Casimir bounds for Fe₁₁ as an 11-site fragment of the triangular lattice

All 11 sites are Fe³⁺ (s = 5/2). H = Σ J Sᵢ·Sⱼ over 15 bonds (model values, cm⁻¹):
J = 20 on 4–5, 4–8, 6–7, 7–9, 8–10, 9–11
J = 10 on 1–2, 1–3, 2–3, 3–5, 3–6, 5–6, 5–8, 6–9, 10–11
Bound E₀, the lowest of its 3.6×10⁸ energies, by splitting H into solvable pieces.

Bounds are rounded outwards (lower ones down, upper ones up). Gaps, the slack and its shares come from the printed numbers.

If H is a sum of pieces, E₀ is at least the sum of their lowest eigenvalues. S(A) sums the spins on the sites A, so S(A)² = Σ s(s+1) + 2Σ Sᵢ·Sⱼ. Two such spins of sizes a and b, coupled to c (written a ⊗ b → c), have S(A)·S(B) = [c(c+1) − a(a+1) − b(b+1)]/2. Images are under the 4 symmetries generated by (1 2) and (4 7)(5 6)(8 9)(10 11).

Minimizing each bond, E₀ ≥ −9×10×(5/2)×(5/2 + 1) − 6×20×(5/2)×(5/2 + 1) = −1837.5. That would need S₃·S(1,2,5,6) = −4×8.75 = −35, below its minimum −27.5.

A star is a site with some of its neighbours. A linear program shares the couplings among stars:
  5 S₃·S(1,2,5,6) ≥ −5×(5/2)×(10 + 1) = −137.5
  5 S₅·S(3,4,6) ≥ −5×(5/2)×(15/2 + 1) = −106.25; likewise S₆·S(3,5,7)
  5 S₁·S(2,3) ≥ −5×(5/2)×(5 + 1) = −75; likewise S₂·S(1,3)
  15 S₄·S(5,8) ≥ −15×(5/2)×(5 + 1) = −225; likewise S₇·S(6,9)
  5 S₈·S(4,10) ≥ −5×(5/2)×(5 + 1) = −75; likewise S₉·S(7,11)
  10 S₈·S(5,10) ≥ −10×(5/2)×(5 + 1) = −150; likewise S₉·S(6,11)
  5 S₁₀·S(8,11) ≥ −5×(5/2)×(5 + 1) = −75; likewise S₁₁·S(9,10)
Pairs in several pieces get their full J: 2×5 = 10 on 1–2, 1–3, 3–5, 5–6, 10–11; 15 + 5 = 20 on 4–5, 4–8; 10 + 2×5 = 20 on 8–10 (and pairs equivalent by symmetry). So E₀ ≥ −137.5 − 2×106.25 − 2×75 − 2×225 − 2×75 − 2×150 − 2×75 = −1550. No weights do better: ⟨Sᵢ·Sⱼ⟩ = −7.5 on 1–2, 1–3, 2–3; −6.25 on 3–5, 3–6, 4–8, 5–6, 5–8, 6–9, 7–9, 10–11; −8.75 on 4–5, 6–7, 8–10, 9–11 obeys all such inequalities at this energy. But it makes S(1,2,3)² = 26.25 + 2×(−3×7.5) = −18.75, below its minimum 0.75.

Adding triangles:
  5 S(1,2,3)² ≥ 5×(1/2)×(3/2) = 3.75
  5 S(3,5,6)² ≥ 5×(1/2)×(3/2) = 3.75
  10 S₄·S(5,8) ≥ −10×(5/2)×(5 + 1) = −150; likewise S₇·S(6,9)
  5 S(4,5,8)² ≥ 5×(1/2)×(3/2) = 3.75; likewise S(6,7,9)²
  5 S₁₀·S(8,11) ≥ −5×(5/2)×(5 + 1) = −75; likewise S₁₁·S(9,10)
  15 S₈·S₁₀ ≥ −15×(5/2)×(5/2 + 1) = −131.25; likewise S₉·S₁₁
Pairs in several pieces get their full J: 2×10 = 20 on 4–5, 4–8; 15 + 5 = 20 on 8–10; 2×5 = 10 on 10–11 (and pairs equivalent by symmetry). Subtract the squares' s(s+1) terms, 60×8.75 = 525. So E₀ ≥ 3.75 + 3.75 − 2×150 + 2×3.75 − 2×75 − 2×131.25 − 525 = −1222.5.

S(A)², S(B)² and S(A)·S(B) commute, so mixed pieces are solvable too, bonded or not:
  5 S(1,2,3)² ≥ 5×(1/2)×(3/2) = 3.75
  5 S(3,5,6)² ≥ 5×(1/2)×(3/2) = 3.75
  20 S₄·S(5,8) + 5 S(5,8)² is least at 5/2 ⊗ 5 → 5/2: 20×(−15) + 5×30 = −150 [2 images]
  5 S₁₀·S(8,11) ≥ −5×(5/2)×(5 + 1) = −75; likewise S₁₁·S(9,10)
  15 S₈·S₁₀ ≥ −15×(5/2)×(5/2 + 1) = −131.25; likewise S₉·S₁₁
Pairs in several pieces get their full J: 15 + 5 = 20 on 8–10; 2×5 = 10 on 10–11 (and pairs equivalent by symmetry). Subtract the squares' s(s+1) terms, 50×8.75 = 437.5. So E₀ ≥ 3.75 + 3.75 − 2×150 − 2×75 − 2×131.25 − 437.5 = −1142.5.

Any state's mean energy bounds E₀ from above. A collinear state with 2, 4, 6, 9, 10 down frustrates 1–3, 3–5, 5–8, 6–9 and gives −6×125 − 5×62.5 + 4×62.5 = −812.5. In a coupled state Sᵢ acts as gᵢS(A) (projection theorem), with g = 1 at first. Joining A to B adds the energy K times the product S(A)·S(B), where K = Σ J gᵢgⱼ over the bonds between them:
  Align S(4,10) to 5: g = 1/2.
  Align S(7,11) to 5: g = 1/2.
  S(4,10) with S₈, 5 ⊗ 5/2 → 5/2: product (8.75 − 30 − 8.75)/2 = −15, K = 2×20×(1/2) = 20, energy −300; g scales by (30 − 15)/8.75 = 12/7 and −5/7.
  S₁ with S₂, 5/2 ⊗ 5/2 → 2: product (6 − 8.75 − 8.75)/2 = −5.75, K = 10, energy −57.5; g scales by 1/2 and 1/2.
  S(7,11) with S₉, 5 ⊗ 5/2 → 5/2: product (8.75 − 30 − 8.75)/2 = −15, K = 2×20×(1/2) = 20, energy −300; g scales by (30 − 15)/8.75 = 12/7 and −5/7.
  S(4,8,10) with S₆, 5/2 ⊗ 5/2 → 5: product (30 − 8.75 − 8.75)/2 = 6.25, K = 0, energy 0; g scales by 1/2 and 1/2.
  S(4,6,8,10) with S(7,9,11), 5 ⊗ 5/2 → 5/2: product (8.75 − 30 − 8.75)/2 = −15, K = 20×(1/2)×(6/7) + 10×(−5/7)×(1/2) + 10×(3/7)×(6/7) = 425/49, energy −6375/49; g scales by (30 − 15)/8.75 = 12/7 and −5/7.
  S(4,6…11) with S₅, 5/2 ⊗ 5/2 → 1: product (2 − 8.75 − 8.75)/2 = −7.75, K = 20×(36/49) + 10×(6/7) + 10×(−30/49) = 120/7, energy −930/7; g scales by 1/2 and 1/2.
  S(1,2) with S(4…11), 2 ⊗ 1 → 3: product (12 − 6 − 2)/2 = 2, K = 0, energy 0; g scales by (6 + 2)/12 = 2/3 and 1/3.
  S(1,2,4…11) with S₃, 3 ⊗ 5/2 → 1/2: product (0.75 − 12 − 8.75)/2 = −10, K = 2×10×(1/3) + 10×(1/6) + 10×(1/7) = 205/21, energy −2050/21.
So E₀ ≤ −2×300 − 57.5 − 6375/49 − 930/7 − 2050/21 < −1018.0, with S = 1/2.

method | certified E₀ | relative gap to −1066.7
15 bonds | ≥ −1837.5 | 72%
+ 47 stars | ≥ −1550.0 | 45%
+ 4 triangles | ≥ −1222.5 | 15%
8 pieces as above | ≥ −1142.5 | 7.1%
best mixed pieces found on pairs, ≤ 6 connected sites, stars or bicliques (0.9 s) | ≥ −1141.5 | 7.0%
SDP, ⟨O†O⟩ ≥ 0 for O linear in the spins (26 moments, <0.1 s) | ≥ −1224.7 | 15%
SDP, O quadratic (612 moments, 0.4 s) | ≥ −1076.7 | 0.94%
collinear | ≤ −812.5 | 24%
coupled | ≤ −1018.0 | 4.6%
matrix-product state (80 multiplets kept, S = 1/2, 3 s) | ≤ −1066.7 | 0

Uncertified ⟨Sᵢ·Sⱼ⟩, averaged over images, in the matrix-product state (coupled state in brackets): −5.75 (−5.75) on 1–2, −3.24 (−3.33) on 1–3, −3.27 (−1.55) on 3–5, −7.22 (−6.06) on 4–5, −6.61 (−7.50) on 4–8, −4.16 (−6.64) on 5–6, 4.47 (5.05) on 5–8, −7.71 (−7.50) on 8–10, −6.54 (−5.51) on 10–11. The last split's slack, −1066.7 + 1142.5 = 75.8, divides among its pieces by how far their means in that state (from unrounded correlations) exceed their minima:
piece | mean | minimum | share with images
15 S₈·S₁₀ | −115.6 | −131.25 | 41%
5 S(3,5,6)² | 24.2 | 3.75 | 27%
20 S₄·S(5,8) + 5 S(5,8)² | −144.4 | −150 | 15%
5 S₁₀·S(8,11) | −71.3 | −75 | 10%
5 S(1,2,3)² | 9.0 | 3.75 | 7%